Which orbitals give the best lower bound from a few operators: one C–H σ bond and one C–O σ bond of 1,2-dioxetane with its C1–O4 bond stretched to 1.60 Å

1,2-dioxetane (C₂H₄O₂, SMILES C1COO1, with its heavy atoms numbered from the left), with its C1–O4 bond stretched from 1.44 to 1.60 Å. Bond lengths in Å: C1–H5 1.08. We keep 4 electrons in 4 delocalized RHF/6-31G* orbitals, named by their main parts, and freeze the other 28. Filled in the mean field: 1 = σ(C1–O4) + σ(C1–H5), 2 = σ(C1–O4) − σ(C1–H5). Empty: 3 = σ*(C1–O4), 4 = σ*(C1–H5).

Let a_p and b_p remove an up and a down electron from orbital p, and E_pq = a_p†a_q + b_p†b_q. Then H = Σ h_pq E_pq + ½ Σ (pq|rs) (E_pq E_rs − δ_qr E_ps) is defined by these rounded integrals, with h_pq = h_qp and (pq|rs) = (qp|rs) = (rs|pq). Any others are set to zero. That can drop small repulsion integrals. With that and the rounding, this H is only a model of the active space. Energies are in millihartree.
h11 = −2324, h22 = −2105, h33 = −1576, h44 = −1246, h12 = −11, h13 = −94, h14 = −106, h23 = 21, h24 = 104, h34 = −44
(11|11) = 617, (11|22) = 513, (11|33) = 574, (11|44) = 459, (22|22) = 557, (22|33) = 486, (22|44) = 554, (33|33) = 609, (33|44) = 440, (44|44) = 642
(12|12) = 157, (13|13) = 126, (14|14) = 53, (23|23) = 77, (24|24) = 114, (34|34) = 25
(11|12) = 68, (11|13) = −7, (11|14) = 44, (11|23) = −55, (11|24) = −43, (11|34) = 29, (22|12) = −57, (22|13) = 19, (22|14) = 16, (22|23) = 13, (22|24) = −14, (33|12) = 77, (33|13) = 10, (33|14) = 59, (33|23) = −20, (33|24) = −86, (33|34) = 8, (44|12) = −132, (44|13) = 79, (44|14) = 7, (44|23) = 52, (44|24) = 17, (44|34) = 3
(12|13) = −75, (12|14) = 5, (12|23) = −63, (12|24) = −30, (12|34) = 2, (13|14) = 31, (13|23) = 68, (13|24) = −19, (13|34) = 8, (14|23) = 6, (14|24) = −67, (14|34) = 8, (23|24) = −17, (23|34) = −22, (24|34) = 12

E₀ is the lowest energy of this finite-basis H for 4 electrons with total spin 0. ⟨H⟩ is linear in the moments γ_pq = ⟨E_pq⟩ and Γ(pq|rs) = ⟨E_pq E_rs⟩ − δ_qr γ_ps, the spin-free one- and two-electron reduced density matrices (RDMs). As H is real, we can take the state to be real, with γ_pq = γ_qp and Γ(pq|rs) = Γ(rs|pq) = Γ(qp|sr). Minimizing ⟨H⟩ over all values of the moments that meet a chosen set of necessary conditions is a semidefinite program, and gives a lower bound (the variational 2-RDM method, or bootstrap).

Our operators are the excitations E_pq, the triplet excitations M_pq = √6 b_p†a_q, the singlet pairs S_pq = b_q a_p + b_p a_q, the triplet pairs T_pq = √6 a_q a_p, the hole pairs S† and T†, and c_p = √2 a_p and c†. The square roots only clear fractions. Averaging a state over all directions of its spin leaves γ and Γ unchanged, so we always do so, for trial states too. Then γ and Γ determine the averages of our operators' products. Normal ordering gives
⟨E_pq†E_rs⟩ = δ_pr γ_qs + Γ(qp|rs)
⟨M_pq†M_rs⟩ = 3δ_pr γ_qs − Γ(qp|rs) − 2Γ(qs|rp)
⟨S_pq†S_rs⟩ = Γ(pr|qs) + Γ(ps|qr)

The N-representability conditions that we impose are:
- Sum rules, two for the number of electrons and one for the total spin: Σ γ_pp = 4, Σ_r Γ(pq|rr) = 3γ_pq and Σ_r Γ(pr|rq) = 0.
- Box bounds: 0 ≤ γ_pp ≤ 2, 0 ≤ Γ(pp|qq) ≤ 4, and any other γ is within ±1 and Γ within ±2.
- ⟨A†A⟩ ≥ 0 for each single operator A above.
- The square O†O has ⟨O†O⟩ ≥ 0 for every real combination O of the operators in a chosen basis, so that their moment matrix ⟨A†B⟩ is positive semidefinite. It has a block for each type of operator, and the constant 1 counts as type E. Complete blocks give the P (S, T), Q (S†, T†) and G (E, M) conditions.

This H is small enough to diagonalize, so we do that first. To make a trial state, we take the main kets of the exact lowest state, and optimize and round their amplitudes. This trial state, which we don't normalize, gives an upper bound. In its kets, pq creates the singlet pair a_p†b_q† + a_q†b_p†, and pp creates a_p†b_p†.
ψ = 500|11 22⟩ − 39|22 33⟩ − 33|11 44⟩ − 27|11 33⟩ + 25|12 33⟩ − 19|12 44⟩ − 13|22 44⟩ − 9|22 34⟩ + 6|11 23⟩ + 6|11 34⟩ + 5|13 22⟩ + 5|33 44⟩ + 4|13 24⟩
Its energy is U ≈ −5982.710, and its correlation energy, counted from its first ket, is 37. The orbitals hold 1.98, 1.98, 0.03 and 0.02 electrons, each rounded separately. By the gap we mean U minus the lower bound, and by a gain or loss a rise or fall of the lower bound. We also solve with complete blocks beforehand, and use that bound and E₀ to judge our progress and decide when to stop.

We start with these operators in the basis:
Complete blocks: T
The bound is then −13599.

A complete block is the same condition in any orbitals, but a few operators are not, and nor are the box bounds. We add up to 24 operators in these orbitals, and then start again in localized orbitals and atom-centred orbitals that span the same space. To set that budget, we made a first run in each set of orbitals, not shown here. Each could go past 12 operators while its gap was still large, but had to stop once it had 24 or more. They added 24, 27 and 26 respectively, and the first was cut off with its gap still large. We took the smallest number, but at least 12. At each step we look for single operators or small groups that would rule out the current minimizer, and shortlist them, mainly by cheap estimates that use ψ. We try each candidate by solving again, and keep the one that raises the bound most per operator. Those that we show or work through are picked afterwards: the winner, and a sample that favours large gains and violations. Choices are made before rounding, and ties or very near ties are broken arbitrarily. Gains, losses and computed bounds follow from the rounded gaps, so a very small gain or loss shows as zero. Moments, matrix entries, weights and other diagnostics are each rounded from unrounded values, so they can disagree in the last digits, or show as zero when small. Numbers are computed in floating point unless they are called proved. Proved bounds are rounded outwards, and the windows between them come from the printed numbers, as do percentages. By the minimizer we mean the optimal moments, taken near their analytic centre if they aren't unique.

The dual solution is a certificate: it writes ⟨H⟩ as the bound plus nonnegative terms, such as weighted squares. A term's slack is its value in ψ, so the slacks add up to the gap and show where the bound, or ψ, falls short. In a tight certificate, an operator's square can therefore have a large weight only if the operator nearly annihilates ψ. A certificate's split into squares isn't unique, so squares that we quote in different places can come from different splits.

Step 1. The gap is 7616. We try 22 candidates, and show 11.
Terms with most slack, taking at most one from each block: 253(2 − Γ(12|44)) has 502; 157(2 + Γ(12|12)) has 316; 153(2 − Γ(12|31)) has 308.
(a) The minimizer has Γ(12|44) = 2 (0.01 in ψ; coefficient −264 in ⟨H⟩, counting every term with this moment) and Γ(12|31) = 2 (−0.02 in ψ; coefficient −150 in ⟨H⟩). For A = E12, B = E13, C = E21 and D = E44,
⟨A†A⟩ = γ22 + Γ(12|21) = 0
⟨A†B⟩ = γ23 + Γ(12|31) = 2, ⟨B†B⟩ = γ33 + Γ(13|31) = 0.00
⟨A†C⟩ = Γ(12|12) = −2, ⟨B†C⟩ = Γ(12|13) = 2, ⟨C†C⟩ = γ11 + Γ(12|21) = 0
⟨A†D⟩ = Γ(12|44) = 2, ⟨B†D⟩ = Γ(13|44) = −2, ⟨C†D⟩ = Γ(12|44) = 2, ⟨D†D⟩ = γ44 + Γ(44|44) = 0.00
So O = A − B + C − D has ⟨O†O⟩ = −24, against 0.1 in ψ.
Adding E12, E13, E21 and E44 would constrain Γ(12|44), Γ(12|12), Γ(12|31), Γ(12|13) and Γ(13|44), whose box-bound terms have slack 502 + 316 + 308 + 300 + 172 = 1598. They gain 2630.
(b) The minimizer has Γ(14|42) = 2 (−0.01 in ψ; coefficient −134 in ⟨H⟩), Γ(12|44) = 2 (0.01 in ψ; coefficient −264 in ⟨H⟩), Γ(11|44) = 0.00, Γ(14|41) = 0.00, Γ(22|44) = 0 and Γ(24|42) = 0. For O = S14 − S24,
⟨O†O⟩ = [Γ(11|44) + Γ(14|41)] + [Γ(22|44) + Γ(24|42)] − 2[Γ(12|44) + Γ(14|42)] = 0.00 + 0.00 − 8.00 = −8.00, against less than 0.01 in ψ.
Adding S14 and S24 would constrain Γ(12|44) and Γ(14|42), whose box-bound terms have slack 502 + 303 = 805. They gain 1068.
Gains from other candidates: M11, M13, M24 and M34 → 828; M12, M14, M24 and M43 → 1396; M12 and M33 → 808; M12 and M44 → 1068; M13 and M23 → 808; M13, M24 and M34 → 436; M14 and M24 → 1068; M21 and M44 → 1068; S14† and S24† → 1068.
We keep E12, E13, E21 and E44.

Step 2. The gap is 4986. We try 24 candidates.
Slack in each block or other part of the certificate, leaving out any that rounds to zero: box bounds 4948, single operators 11, E 12, T 15.
Terms with most slack: 250(2 − Γ(12|22)) has 501; 136(2 + Γ(13|23)) has 259.
The off-diagonal moments that lower the minimizer's energy most, relative to ψ, are Γ(24|33) = 2 (0.00 in ψ; coefficient −172 in ⟨H⟩), Γ(12|33) = −2 (−0.03 in ψ; coefficient 154 in ⟨H⟩), Γ(13|32) = −2 (0.01 in ψ; coefficient 136 in ⟨H⟩) and Γ(13|23) = −2 (−0.10 in ψ; coefficient 136 in ⟨H⟩).
As a check, we then solve for each operator not yet in block E, with these gains: the constant → 0; E11 → 0; E14 → 454; E22 → 301; E23 → 912; E24 → 596; E31 → 229; E32 → 812; E33 → 376; E34 → 150; E41 → 285; E42 → 429; E43 → 360.
The best of these is also the best of our candidates. We keep E23. Since E23 puts an electron into the nearly full orbital 2, it nearly annihilates ψ, and its square averages to only 0.012 there. The new certificate has E23 in the square of E13 + 0.8 E23 − 0.69 E12 + 0.56 E44 + …, with weight 113, and its cross terms with E23 supply all of the coefficient −126 of Γ(12|32) in ⟨H⟩.

In tables, O combines the new operators, and perhaps some already in the basis, so that its square has a negative average at the minimizer.

Step 3. The gap is 4074. We try 22 candidates, and show 8.
add | O | ⟨O†O⟩ | in ψ | gain
E11 | E12 − E13 + 0.7 E11 | −3.6 | 1.9 | 449
E14 | E12 − E14 | −4.0 | 0.03 | 524
E24 | E12 − E24 | −4.0 | 0.04 | 737
E34 | E21 + E34 | −4.0 | 0.04 | 240
E43 | E12 + E43 | −4.0 | 0.05 | 580
M21, M22 | M21 + M22 | −12 | 0.1 | 500
M24, M43, M44 | M24 − M43 − M44 | −36 | 0.1 | 285
S12†, S22† | S12† − S22† | −8.0 | 0.04 | 500
We keep E24. Since E24 takes an electron from the nearly empty σ*(C1–H5), it nearly annihilates ψ, and its square averages to only 0.012 there. The new certificate has E24 in the square of E24 − 0.78 E21 + 0.74 E44 − 0.4 E12 + …, with weight 75, and its cross terms with E24 supply all of the coefficient −60 of Γ(12|42) in ⟨H⟩.

Steps 4 to 18, showing only what we keep:
step | gap | add | O | ⟨O†O⟩ | in ψ | gain
4 | 3337 | E31 | E13 + E23 + E31 | −6.0 | 1.5 | 531
5 | 2806 | E41 | E24 − E41 + E44 | −6.1 | 1.9 | 568
6 | 2238 | E33 | E33 + 0.7 E31 + 0.7 E41 | −5.6 | 2.0 | 654
7 | 1584 | E11 | E12 + E21 + 0.7 E11 | −3.7 | 2.0 | 416
8 | 1168 | E34 | E23 − E34 | −3.9 | 0.03 | 306
9 | 862 | E42 | E23 − E34 − E42 | −6.1 | 2.0 | 323
10 | 539 | E32 | E23 + 0.7 E32 | −1.8 | 0.82 | 162
11 | 377 | E14 | E14 + 0.7 E41 | −1.9 | 0.90 | 161
12 | 215.6 | 1 | E21 + 0.6 E11 − 0.9 | −0.68 | 0.14 | 125.5
13 | 90.1 | E43 | E34 + E43 | −4.0 | 0.05 | 53.0
14 | 37.1 | S11, S22, S33, S44 | S33 + 0.9 S44 + 0.3 S11 + 0.3 S22 | −0.63 | 0.30 | 17.3
15 | 19.84 | S12 | S44 − 0.8 S33 − 0.4 S12 | −0.25 | 0.12 | 10.01
16 | 9.83 | S34 | S34 + 0.1 S11 | −0.018 | 0.027 | 1.81
17 | 8.02 | S23 | S23 − 0.7 S34 + 0.3 S33 | −0.018 | 0.020 | 0.71
18 | 7.31 | S13 | S33 + 0.7 S13 + 0.1 S11 + 0.1 S12 + 0.07 S22 | −0.012 | 0.010 | 0.39

With 24 operators added, the bound is −5989.63 and the gap is 6.92.

The sum-of-squares certificate for the conditions that we chose, rounded to rational numbers and verified in exact arithmetic, proves E₀ ≥ −5989.64. These are some of its main squares:
weight | operator | slack
271 | S44 − 0.08 S12 + 0.07 S22 + 0.04 S33 + … | 0.2
252 | E13 + 0.31 E23 − 0.28 E21 − 0.26 E12 + … | 0.7
199 | S33 + 0.1 S12 + 0.1 S13 + 0.09 S23 + … | 0.2
To see why S44 and S22 go together, note that S44|11 44⟩ = S22|11 22⟩. These kets have amplitudes −33 and 500 in ψ, so they cancel in S44 + 0.066 S22. Its square averages to 0.014 in ψ, against 0.031 for S44 alone.
Note that S33|12 33⟩ = −2 S12|11 22⟩. These kets have amplitudes 25 and 500 in ψ, so they cancel in S33 + 0.1 S12. Its square averages to 0.035 in ψ, against 0.055 for S33 alone.

With the trial state, we have proved −5989.64 ≤ E₀ ≤ −5982.71, a window of 6.93, or 19% of ψ's correlation energy. Our earlier diagonalization gave E₀ ≈ −5982.81, so the lower bound is off by 6.83 and the upper by 0.10.

Now take localized orbitals. In terms of the first set of orbitals χ, they are:
1 = σ(C1–O4) ≈ 0.82χ1 + 0.57χ2
2 = σ(C1–H5) ≈ 0.57χ1 − 0.82χ2
3 = σ*(C1–O4) ≈ χ3
4 = σ*(C1–H5) ≈ χ4
The integrals are rounded afresh, so E₀ may change a little:
h11 = −2265, h22 = −2165, h33 = −1576, h44 = −1246, h12 = −98, h13 = −65, h14 = −29, h23 = −70, h24 = −146, h34 = −45
(11|11) = 754, (11|22) = 367, (11|33) = 618, (11|44) = 366, (22|22) = 712, (22|33) = 443, (22|44) = 647, (33|33) = 609, (33|44) = 440, (44|44) = 642
(12|12) = 10, (13|13) = 174, (14|14) = 10, (23|23) = 29, (24|24) = 157, (34|34) = 25
(11|12) = 18, (11|13) = −109, (11|14) = −3, (11|23) = 36, (11|24) = 73, (11|34) = 22, (22|12) = 6, (22|13) = 95, (22|14) = 20, (22|23) = 5, (22|24) = 7, (22|34) = 7, (33|12) = 13, (33|13) = −3, (33|23) = 21, (33|24) = 104, (33|34) = 9, (44|12) = 3, (44|13) = 94, (44|14) = 16, (44|23) = 2, (44|24) = −10, (44|34) = 3
(12|13) = 7, (12|14) = 8, (12|23) = 16, (12|24) = 8, (12|34) = 13, (13|14) = 10, (13|23) = −2, (13|24) = 37, (13|34) = −6, (14|23) = 12, (14|24) = −4, (14|34) = 13, (23|24) = 4, (23|34) = 23, (24|34) = −5

As before, we first diagonalize H, solve with complete blocks, and make a trial state:
ψ = 200|11 22⟩ − 23|22 33⟩ − 17|11 44⟩ − 4|13 24⟩ − 3|11 33⟩ + 3|13 22⟩ − 2|14 23⟩ + 2|33 44⟩
Its energy is U ≈ −5982.291, and its correlation energy, counted from its first ket, is 36. The orbitals hold 1.97, 1.98, 0.03 and 0.02 electrons.

With the same starting basis, the bound is −10520.

Steps 1 to 8, showing only what we keep:
step | gap | add | O | ⟨O†O⟩ | in ψ | gain
1 | 4538 | M11, M13, M24 | M11 + M13 − M24 | −36 | 0.1 | 1360
2 | 3178 | M33 | M13 + M33 | −12 | 0.1 | 920
3 | 2258 | M31 | M13 − 0.6 M31 | −5.0 | 1.4 | 431
4 | 1827 | M21 | M21 − 0.7 M11 − 0.7 M13 | −17 | 0.1 | 356
5 | 1471 | M42 | M21 − 0.7 M42 | −5.8 | 3.0 | 303
6 | 1168 | M14 | M14 − M21 | −12 | <0.1 | 292
7 | 876 | M23 | M14 − M23 | −12 | <0.1 | 221
8 | 655 | M34 | M23 − M34 | −12 | <0.1 | 221

Step 9. The gap is 434. We try 22 candidates, and show 10.
Slack by part: box bounds 331, single operators 6, M 54, T 43.
Terms with most slack: 32(2 + Γ(12|32)) has 64; 29(2 + Γ(23|23)) has 57.
Off the diagonal, the energy is lowered most by Γ(13|24) = −1.32 (−0.06 in ψ; coefficient 74 in ⟨H⟩), Γ(11|13) = 0.43 (0.03 in ψ; coefficient −218 in ⟨H⟩) and Γ(24|33) = −0.32 (0.00 in ψ; coefficient 208 in ⟨H⟩).
add | O | ⟨O†O⟩ | in ψ | gain
E12, E21, E23 | E12 + 0.7 E21 + 0.7 E23 | −5.2 | 0.04 | 78
E12, E23 | E12 + 0.9 E23 | −3.2 | 0.03 | 58
M12 | M12 − M21 | −12 | 0.1 | 109
M22 | M22 − M24 | −10 | <0.1 | 70
M32 | M21 − 0.7 M32 | −6.0 | 2.9 | 162
M43 | M14 − M43 | −12 | 0.1 | 135
S13, S44 | S13 + S44 | −8.0 | 0.03 | 52
S33, S44 | S33 + S44 | −8.0 | 0.09 | 50
S11†, S22† | S11† + S22† | −8.0 | 0.10 | 20
S13†, S22† | S13† + S22† | −8.0 | 0.03 | 64
We keep M32, which moves an electron from σ(C1–H5) to σ*(C1–O4) and flips its spin. The new certificate has M32 in the square of M14 + 0.31 M21 + 0.28 M23 − 0.16 M32 + …, with weight 108, and its cross terms with M32 supply 69 of the coefficient 74 of Γ(13|24) in ⟨H⟩.

Step 10. The gap is 271.9. We try 22 candidates, and show 6.
Terms with most slack: 34(2 − Γ(24|44)) has 68; 26(2 + Γ(14|34)) has 52.
Off the diagonal, the energy is lowered most by Γ(11|13) = 0.32 (0.03 in ψ; coefficient −218 in ⟨H⟩), Γ(14|34) = −2 (0.00 in ψ; coefficient 26 in ⟨H⟩), Γ(34|34) = −2 (0.00 in ψ; coefficient 25 in ⟨H⟩) and Γ(24|24) = −0.46 (−0.17 in ψ; coefficient 157 in ⟨H⟩).
add | O | ⟨O†O⟩ | in ψ | gain
E24, E44 | E24 − E44 | −3.7 | 0.05 | 62.0
E42, E44 | E44 − 0.7 E42 | −1.8 | 1.0 | 45.5
M43 | M34 − M43 | −12 | 0.1 | 116.4
M44 | M24 + M44 | −11 | <0.1 | 73.1
S24, S44 | S24 − S44 | −7.9 | 0.03 | 67.9
S11†, S22† | S11† + S22† | −7.9 | 0.10 | 19.7
We keep M43, which moves an electron from σ*(C1–O4) to σ*(C1–H5) and flips its spin.

Step 11. The gap is 155.5. We try 22 candidates, and show 10.
Off the diagonal, the energy is lowered most by Γ(11|13) = 0.22 (0.03 in ψ; coefficient −218 in ⟨H⟩), Γ(24|44) = 2 (0.00 in ψ; coefficient −20 in ⟨H⟩) and γ24 = 0.13 (0.00 in ψ; coefficient −292 in ⟨H⟩).
add | O | ⟨O†O⟩ | in ψ | gain
E14, E41 | E14 + 0.6 E41 | −1.7 | 0.70 | 16.9
E24, E44 | E24 − E44 | −3.8 | 0.05 | 64.4
E42, E44 | E44 − 0.7 E42 | −1.9 | 1.0 | 51.0
M22 | M22 − M24 | −11 | <0.1 | 70.9
M41 | M14 − 0.6 M41 | −5.1 | 2.1 | 26.2
M44 | M24 + M44 | −12 | <0.1 | 70.9
S24, S44 | S24 − S44 | −7.9 | 0.03 | 68.0
S11†, S22†, S24† | S22† + 0.7 S11† + 0.7 S24† | −11 | 0.1 | 87.6
S11†, S44† | S11† + 0.6 S44† | −3.4 | 1.5 | 18.0
S24†, S44† | S24† − 0.6 S44† | −3.1 | 1.4 | 60.1
We keep M22, which flips the spin in σ(C1–H5). The new certificate has M22 in the square of M43 − 0.95 M23 + 0.77 M13 + 0.65 M24 − 0.36 M22 + …, with weight 31, and its cross terms with M22 supply −44 of the coefficient −292 of γ24 in ⟨H⟩.

Step 12. The gap is 84.6. We try 22 candidates.
Slack by part: box bounds 40, single operators 2, M 35, T 8.
Terms with most slack: 10(2 + Γ(12|12)) has 20; 10(2 + Γ(14|14)) has 20; the square of M21 + 0.74 M24 + 0.63 M14 − 0.24 M34 + … with weight 66 has 13.
Off the diagonal, the energy is lowered most by Γ(11|13) = 0.19 (0.03 in ψ; coefficient −218 in ⟨H⟩), Γ(24|24) = −0.38 (−0.17 in ψ; coefficient 157 in ⟨H⟩) and Γ(13|24) = −0.42 (−0.06 in ψ; coefficient 74 in ⟨H⟩).
As a check, we then solve for each operator not yet in block M, with these gains: M12 → 27.0; M41 → 25.5; M44 → 0.0.
The best of these is also the best of our candidates. We keep M12, which moves an electron from σ(C1–H5) to σ(C1–O4) and flips its spin. The new certificate has M12 in the square of M12 − 0.57 M34 − 0.31 M13 − 0.26 M14 + …, with weight 59.

Steps 13 to 18, showing only what we keep:
step | gap | add | O | ⟨O†O⟩ | in ψ | gain
13 | 57.6 | M41 | M14 − 0.6 M41 | −5.0 | 2.1 | 23.8
14 | 33.8 | E13, E24, E31, E42 | E13 + E24 + 0.4 E31 + 0.3 E42 | −0.52 | 0.20 | 12.2
15 | 21.57 | S11†, S33† | S11† + 0.2 S33† | −0.083 | 0.028 | 10.32
16 | 11.25 | S13† | S13† − 0.4 S11† | −0.015 | 0.0056 | 2.00
17 | 9.25 | S24† | S13† + S24† | −0.033 | 0.0031 | 0.91
18 | 8.34 | S22† | S11† + 0.7 S22† + 0.2 S33† | −0.048 | 0.036 | 0.61

With 24 operators added, the bound is −5990.02 and the gap is 7.73.

The sum-of-squares certificate for the conditions that we chose, rounded to rational numbers and verified in exact arithmetic, proves E₀ ≥ −5990.03. These are some of its main squares:
weight | operator | slack
306 | E24 + 0.2 E13 + 0.12 E42 + 0.06 E31 | 0.5
156 | S11† + 0.13 S33† + 0.06 S22† + 0.05 S24† | 0.1
110 | M13 + 0.15 M33 + 0.14 M14 − 0.13 M31 + … | 0.5
Note that E24|11 44⟩ = E42|11 22⟩. These kets have amplitudes −17 and 200 in ψ, so they cancel in E24 + 0.085 E42. Its square averages to 0.0018 in ψ, against 0.016 for E24 alone.

With the trial state, we have proved −5990.03 ≤ E₀ ≤ −5982.29, a window of 7.74, or 22% of ψ's correlation energy. Our earlier diagonalization gave E₀ ≈ −5982.79, so the lower bound is off by 7.24 and the upper by 0.50.

Now take atom-centred orbitals. In terms of the first set of orbitals χ, they are:
1 = sp(C1→O4) ≈ 0.48χ1 + 0.32χ2 + 0.82χ3
2 = sp(O4→C1) ≈ 0.67χ1 + 0.46χ2 − 0.58χ3
3 = sp(C1→H5) ≈ 0.43χ1 − 0.62χ2 + 0.66χ4
4 = s(H5) ≈ 0.36χ1 − 0.55χ2 − 0.75χ4
The integrals are rounded afresh, so E₀ may change a little:
h11 = −1869, h22 = −1974, h33 = −1908, h44 = −1501, h12 = −346, h13 = −127, h14 = −31, h23 = −34, h24 = −14, h34 = −436
(11|11) = 713, (11|22) = 459, (11|33) = 633, (11|44) = 378, (22|22) = 972, (22|33) = 350, (22|44) = 253, (33|33) = 821, (33|44) = 505, (44|44) = 818
(12|12) = 15, (13|13) = 65, (14|14) = 5, (23|23) = 2, (34|34) = 15
(11|12) = 19, (11|13) = 32, (11|14) = 12, (11|23) = 2, (11|34) = −15, (22|12) = 12, (22|13) = 32, (22|14) = 11, (22|23) = −17, (22|24) = −3, (22|34) = −6, (33|12) = −6, (33|13) = 16, (33|14) = 3, (33|23) = 6, (33|34) = 7, (44|12) = −2, (44|13) = 12, (44|14) = −16, (44|23) = 4, (44|24) = −2, (44|34) = 27
(12|13) = 8, (13|23) = −6, (13|34) = 3, (14|34) = −2

As before, we first diagonalize H, solve with complete blocks, and make a trial state:
ψ = 100|22 33⟩ + 99|22 34⟩ + 88|12 34⟩ + 81|12 33⟩ + 68|22 44⟩ + 64|12 44⟩ + 44|11 34⟩ + 39|11 33⟩ + 35|11 44⟩ − 5|24 33⟩ − 4|11 22⟩ + 3|13 24⟩ − 2|11 24⟩ − 2|14 33⟩ + 2|23 44⟩
Its energy is U ≈ −5983.619, and its correlation energy, counted from the determinant of its most occupied natural orbitals, is 37. The orbitals hold 0.70, 1.30, 1.12 and 0.88 electrons.

With the same starting basis, the bound is −7364.

Step 1. The gap is 1380. We try 23 candidates, and show 7.
Terms with most slack: 65(2 + Γ(13|13)) has 129; 40(2 + Γ(34|44)) has 97.
Off the diagonal, the energy is lowered most by Γ(34|44) = −2 (0.42 in ψ; coefficient 54 in ⟨H⟩), Γ(13|13) = −2 (−0.01 in ψ; coefficient 65 in ⟨H⟩), Γ(13|22) = −2 (0.02 in ψ; coefficient 64 in ⟨H⟩) and Γ(11|13) = −2 (0.01 in ψ; coefficient 64 in ⟨H⟩).
Gains from some candidates: M11, M23 and M31 → 105; M23, M31 and M43 → 44; M43 and M44 → 80; S11 and S33 → 130; S34 and S44 → 80; S11† and S33† → 130; S34† and S44† → 120.
A larger group can help where its members can't. So when progress is slow, we may also add many of a block's operators at once, and repeatedly drop those that the certificate needs least. Of the groups along the way that are small enough for one step (never over 14) and keep over 15% of the gain that the pruning starts with, we take the one that gains most per operator. Blocks that are hardly violated or lack fewer than four operators are left out. A dash means that the operators added gain too little to be worth pruning, or that pruning left no such group.
block | lowest eigenvalue if complete | missing operators | gain from all | group left by pruning | its gain | per operator
E | −13 | 17 | 1324 | 1, E11, E12, E13, E21, E31, E33, E34, E41, E43, E44 | 1157 | 105
M | −27 | 16 | 1325 | M12, M13, M14, M21, M22, M23, M24, M32, M33, M34, M41, M42, M43, M44 | 1191 | 85
S | −14 | 10 | 872 | S11, S12, S13, S14, S23, S24, S33, S34, S44 | 838 | 93
S† | −15 | 10 | 1076 | S11†, S12†, S13†, S14†, S22†, S23†, S24†, S33†, S34†, S44† | 1076 | 108
We keep S11†, S12†, S13†, S14†, S22†, S23†, S24†, S33†, S34† and S44†.

If a square averages to −v at the minimizer, forcing it up to zero should raise the bound by about kv²/2, where k is its stiffness. A new operator often gains more than that, since it allows other squares too. One extra solve gives the stiffness of every square: 1/k = gᵀ(∇²Φ)⁻¹g, where g is the gradient of that average with respect to the independent moments, and Φ = −μ Σ log det is the interior-point solver's barrier, summed over the blocks and scalar inequalities, at the central path's point with μ = gap/200. These estimates can be a poor guide, so we leave them out at steps where box bounds account for much of the gap, and out of a step's table, or its set of worked examples, if that has an estimate far above the gap.

Step 2. The gap is 304. We try 22 candidates, and show 7.
Terms with most slack: the square of S22† + 0.29 S44† − 0.23 S12† − 0.14 S23† + … with weight 83 has 83; the square of M14 with weight 34 has 57.
Off the diagonal, the energy is lowered most by γ12 = 1.00 (0.92 in ψ; coefficient −692 in ⟨H⟩), γ34 = 0.996 (0.976 in ψ; coefficient −872 in ⟨H⟩), Γ(13|22) = −0.18 (0.02 in ψ; coefficient 64 in ⟨H⟩) and Γ(11|13) = −0.16 (0.01 in ψ; coefficient 64 in ⟨H⟩).
add | lowest eigenvector of the enlarged matrix | eigenvalue −v | eigenvector's square in ψ | k | kv²/2 | gain
E21, E22 | 0.7 E22 − 0.7 E21 | −1.0 | 0.08 | 920 | 460 | 178
E21, E43, E44 | 0.7 E43 − 0.6 E44 − 0.4 E21 | −1.3 | 0.14 | 720 | 608 | 206
E43, E44 | 0.7 E44 − 0.7 E43 | −1.0 | 0.04 | 1100 | 550 | 196
M23, M24 | 0.7 M23 − 0.7 M24 | −2.9 | 0.02 | 120 | 505 | 192
M32, M41, M42 | 0.7 M41 − 0.5 M42 + 0.5 M32 | −4.1 | 0.47 | 55 | 462 | 208
M41, M42 | 0.7 M41 − 0.7 M42 | −2.9 | 0.13 | 130 | 547 | 207
S34, S44 | 0.7 S44 − 0.7 S34 | −2.0 | 0.04 | 310 | 620 | 209
We keep S34 and S44. The operator S34 − 1.1 S44 takes an electron from the antibonding combination of sp(C1→H5) and s(H5), φ3 − 1.1φ4 (where φ_p is orbital p), which holds only 0.018 electrons. So its square averages to only 0.049 in ψ, against 1.2 for S34 alone. The new certificate has S34 in the square of S44 − 0.83 S34, with weight 73.

Step 3. The gap is 94.5. We try 22 candidates, and show 9.
(a) The minimizer has Γ(14|24) = 0.44 (0.01 in ψ; coefficient 0 in ⟨H⟩), Γ(13|24) = −0.55 (0.01 in ψ; coefficient 0 in ⟨H⟩), Γ(14|23) = −0.53 (0.01 in ψ; coefficient 0 in ⟨H⟩), Γ(11|22) = 0.50, Γ(12|21) = 0.50, Γ(33|44) = 0.62, Γ(34|43) = 0.55, Γ(34|44) = 0.49 and Γ(44|44) = 0.40. For O = S12 − S44 + 0.9 S34,
⟨O†O⟩ = [Γ(11|22) + Γ(12|21)] + 2Γ(44|44) + 0.81[Γ(33|44) + Γ(34|43)] − 4Γ(14|24) + 1.8[Γ(13|24) + Γ(14|23)] − 3.6Γ(34|44) = 1.00 + 0.80 + 0.95 − 1.76 − 1.94 − 1.76 = −2.71, against 1.2 in ψ.
Adding S12 would give the enlarged matrix the lowest eigenvalue −1.0, whose eigenvector's square has stiffness 430, which suggests a gain of 215, except that a gain can't exceed the gap. It gains 26.1.
(b) The minimizer has Γ(13|14) = 0.66 (−0.01 in ψ; coefficient 0 in ⟨H⟩), Γ(14|14) = −0.54 (−0.01 in ψ; coefficient 5 in ⟨H⟩) and Γ(11|11) = 0.36. For O = S11 − 0.9 S34 + 0.9 S44,
⟨O†O⟩ = 2Γ(11|11) + 0.81[Γ(33|44) + Γ(34|43)] + 1.62Γ(44|44) − 3.6Γ(13|14) + 3.6Γ(14|14) − 3.24Γ(34|44) = 0.72 + 0.95 + 0.65 − 2.38 − 1.94 − 1.59 = −3.59, against 0.37 in ψ.
Adding S11 would give eigenvalue −1.4 and stiffness 120, so we expect 118, except that a gain can't exceed the gap. It gains 27.0.
(c) The minimizer has γ11 = 0.81, γ33 = 1.01, Γ(11|44) = 0.99, Γ(14|41) = −0.60, Γ(22|33) = 1.56 and Γ(23|32) = −0.57. For O = M23 − 0.8 M41,
⟨O†O⟩ = [3γ33 − 2Γ(22|33) − Γ(23|32)] + 0.64[3γ11 − 2Γ(11|44) − Γ(14|41)] + 1.6[2Γ(13|24) + Γ(14|23)] = 0.48 + 0.67 − 2.61 = −1.46, against 1.9 in ψ.
Adding M23 and M41 would give eigenvalue −0.89 and stiffness 110, so we expect 44. They gain 14.5.
Gains from other candidates: E13, E41 and E42 → 22.0; M13, M14 and M41 → 22.2; S11 and S12 → 27.7; S12 and S22 → 54.1; S13 → 6.2; S23 → 6.8.
We keep S11, which takes a singlet pair from sp(C1→O4).

Steps 4 to 10, showing only what we keep:
step | gap | add | O | ⟨O†O⟩ | in ψ | gain
4 | 67.5 | S33 | S33 − 0.8 S34 | −0.87 | 0.034 | 14.0
5 | 53.5 | S13, S14 | S14 − 0.9 S13 + 0.9 S44 − 0.7 S34 | −3.3 | 0.02 | 22.4
6 | 31.1 | E11, E21, E22, E44 | E21 + 0.8 E11 − 0.7 E22 − 0.7 E44 | −0.35 | 0.25 | 13.7
7 | 17.39 | E12 | E11 + 0.8 E21 − 0.6 E22 − 0.4 E12 − 0.3 E44 | −0.053 | 0.027 | 6.41
8 | 10.98 | S12 | S11 + S33 − 0.9 S34 − 0.7 S12 | −0.54 | 0.048 | 1.70
9 | 9.28 | S22 | S12 + 0.9 S14 − 0.9 S22 − 0.8 S13 | −0.11 | 0.018 | 1.24
10 | 8.04 | 1 | E22 − 0.84 E21 − 0.6 E11 + 0.44 E12 + 0.2 E44 − 0.67 | −0.0022 | 0.0068 | 0.33

With 24 operators added, the bound is −5991.33 and the gap is 7.71.

The sum-of-squares certificate for the conditions that we chose, rounded to rational numbers and verified in exact arithmetic, proves E₀ ≥ −5991.33. These are some of its main squares:
weight | operator | slack
179 | S34† + 0.68 S44† + 0.56 S33† + 0.04 S24† + … | 0.9
178 | E22 − 0.87 E21 − 0.64 E11 − 0.61 + … | 0.6
163 | S44 − 0.37 S33 − 0.33 S34 + 0.05 S13 + … | 0.7
The operator S34† + 0.9 S44† puts an electron into the bonding combination of sp(C1→H5) and s(H5), φ3 + 0.9φ4, which already holds 1.98 electrons. So its square averages to only 0.024 in ψ, against 1.2 for S34† alone.

With the trial state, we have proved −5991.33 ≤ E₀ ≤ −5983.61, a window of 7.72, or 21% of ψ's correlation energy. Our earlier diagonalization gave E₀ ≈ −5983.81, so the lower bound is off by 7.52 and the upper by 0.20.

Each set of orbitals has its own trial state, and complete blocks would leave them gaps of 1.290, 1.677 and 1.364. So to compare them, we give how far each gap is above that:
operators added, at most | delocalized orbitals | localized orbitals | atom-centred orbitals
0 | 7615 | 4536 | 1379
5 | 4073 | 1825 | 1379
10 | 1167 | 432 | 303
14 | 214.3 | 55.9 | 52.1
19 | 35.8 | 19.89 | 29.7
24 | 5.63 | 6.05 | 6.35